A donor off centre in a square quantum well in a magnetic field

An electron between hard walls at z = 0 and 1 has H = ½(p + A)² − 1/r, with r measured from z = 0.125 on the axis, and A = 0.25(−y, x), in effective atomic units. In the continuum, enclose E, the lowest level with L_z = 0, measured from ½π² + 0.25.

Bounds are rounded outwards (lower ones down, upper ones up), with the costs Δ rounded down, and θ and the lowest K up. Percentages come from the printed bounds, and the one after “at most” is rounded up.

With ρ the distance in the plane, 1/r ≤ 1/ρ, and dropping the diamagnetic term gives the two-dimensional level n = 1/2, E ≥ −2 − 0.25, the last term being B(L_z − 1)/2.

Subband n is sin(nπz). The next six subbands, 2, 3, 4, 5, 6 and 7, cost 3, 8, 15, 24, 35 and 48 times ½π² more than the lowest, or at least Δ = 14.8, 39.4, 74, 118, 172 and 236. Hydrogen's ground state and the diamagnetic inequality give ⟨1/r⟩ ≤ √(2⟨K⟩) for the whole kinetic energy K. The ratio of that bound to K's excess over the threshold falls as K grows. So in the higher subbands it is greatest at their lowest K, about 20, where it's √40/14.8 ≤ θ = 0.43. So 0.57Δ is left after the attraction. Let V(ρ) be the elements of 1/r from the lowest subband, with V₁ the diagonal one. Keeping that subband alone, the planar well of depth V₁ bounds E from above. Completing a square with each higher subband's remaining cost gives the deeper well W = V₁ + ΣV²/(0.57Δ), which bounds it from below. The table shows three of the V. Its W sums five, unrounded, and charges the rest of the variance to the sixth Δ.
ρ | 1/ρ | V₁ | V to 2 | V to 3 | V to 4 | variance of 1/r | W | 0.54/ρ + 0.517 + 0.03125ρ²
0.04 | 25.0 | 3.92 | 2.7 | 1.9 | 1.3 | 15 | 5.02 | 14.0
0.06 | 16.7 | 3.64 | 2.3 | 1.4 | 0.86 | 8.3 | 4.36 | 9.52
0.1 | 10.0 | 3.25 | 1.7 | 0.82 | 0.39 | 3.7 | 3.62 | 5.92
0.2 | 5.00 | 2.60 | 0.94 | 0.25 | 0.060 | 0.95 | 2.71 | 3.22
0.4 | 2.50 | 1.84 | 0.36 | 0.0099 | −0.0025 | 0.13 | 1.86 | 1.87
0.6 | 1.67 | 1.40 | 0.17 | −0.015 | 2.6e-4 | 0.029 | 1.41 | 1.43
0.9 | 1.11 | 1.02 | 0.067 | −0.012 | 0.0018 | 0.0046 | 1.02 | 1.14
1 | 1.00 | 0.928 | 0.051 | −0.0098 | 0.0017 | 0.0027 | 0.928 | 1.09
2 | 0.500 | 0.490 | 0.0078 | −0.0020 | 5.0e-4 | 6.6e-5 | 0.490 | 0.912
The last column is proved to exceed W, so E ≥ −0.25 − 0.517 − 0.54²/(2·0.5²) ≥ −1.351. The mean squared separation along z is 1·(43/192 − 0.5/π²) ≈ 0.173298, so far out V₁ ≈ 1/ρ − 0.0866/ρ³.

Fine staircases put V₁'s level between −1.0033 and −0.9997, so E ≤ −0.9997. All the V² add up to the variance of 1/r in the lowest subband, so W's sum can stop after a few terms, with the remainder charged to the next Δ:
terms | next Δ | lower | gap/binding | seconds
0 | 14.8 | −1.0371 | 3.7% | 0.4
1 | 39.4 | −1.0299 | 3.0% | 0.4
2 | 74 | −1.0288 | 2.9% | 0.4
3 | 118 | −1.0285 | 2.9% | 0.4
5 | 236 | −1.0283 | 2.9% | 0.4
So one subband misses at most 2.9% of the binding energy, which is taken at the upper bound. The staircases' own error is 13% of the last gap.

The one-subband state has ⟨ρ⟩ ≈ 0.937 and ⟨V₁⟩ ≈ 1.25, and ⟨V²⟩/Δ is 0.18/14.8 ≈ 0.012 for 2, 0.040/39.4 ≈ 0.0010 for 3, 0.016/74 ≈ 2.2e-4 for 4, 0.0059/118 ≈ 5.0e-5 for 5 and 0.0016/172 ≈ 9.3e-6 for 6 (uncertified).

Moving the donor (at the centre only odd n couple):
its z | θ | lower | upper | gap/binding
0.5 | 0.24 | −1.4309 | −1.4008 | 2.1%
0.375 | 0.43 | −1.3924 | −1.3297 | 4.7%
0.25 | 0.43 | −1.2308 | −1.1666 | 5.5%
0.125 | 0.43 | −1.0283 | −0.9997 | 2.9%
0 | 0.43 | −0.8826 | −0.8720 | 1.2%
−0.25 | 0.43 | −0.71220 | −0.70845 | 0.53%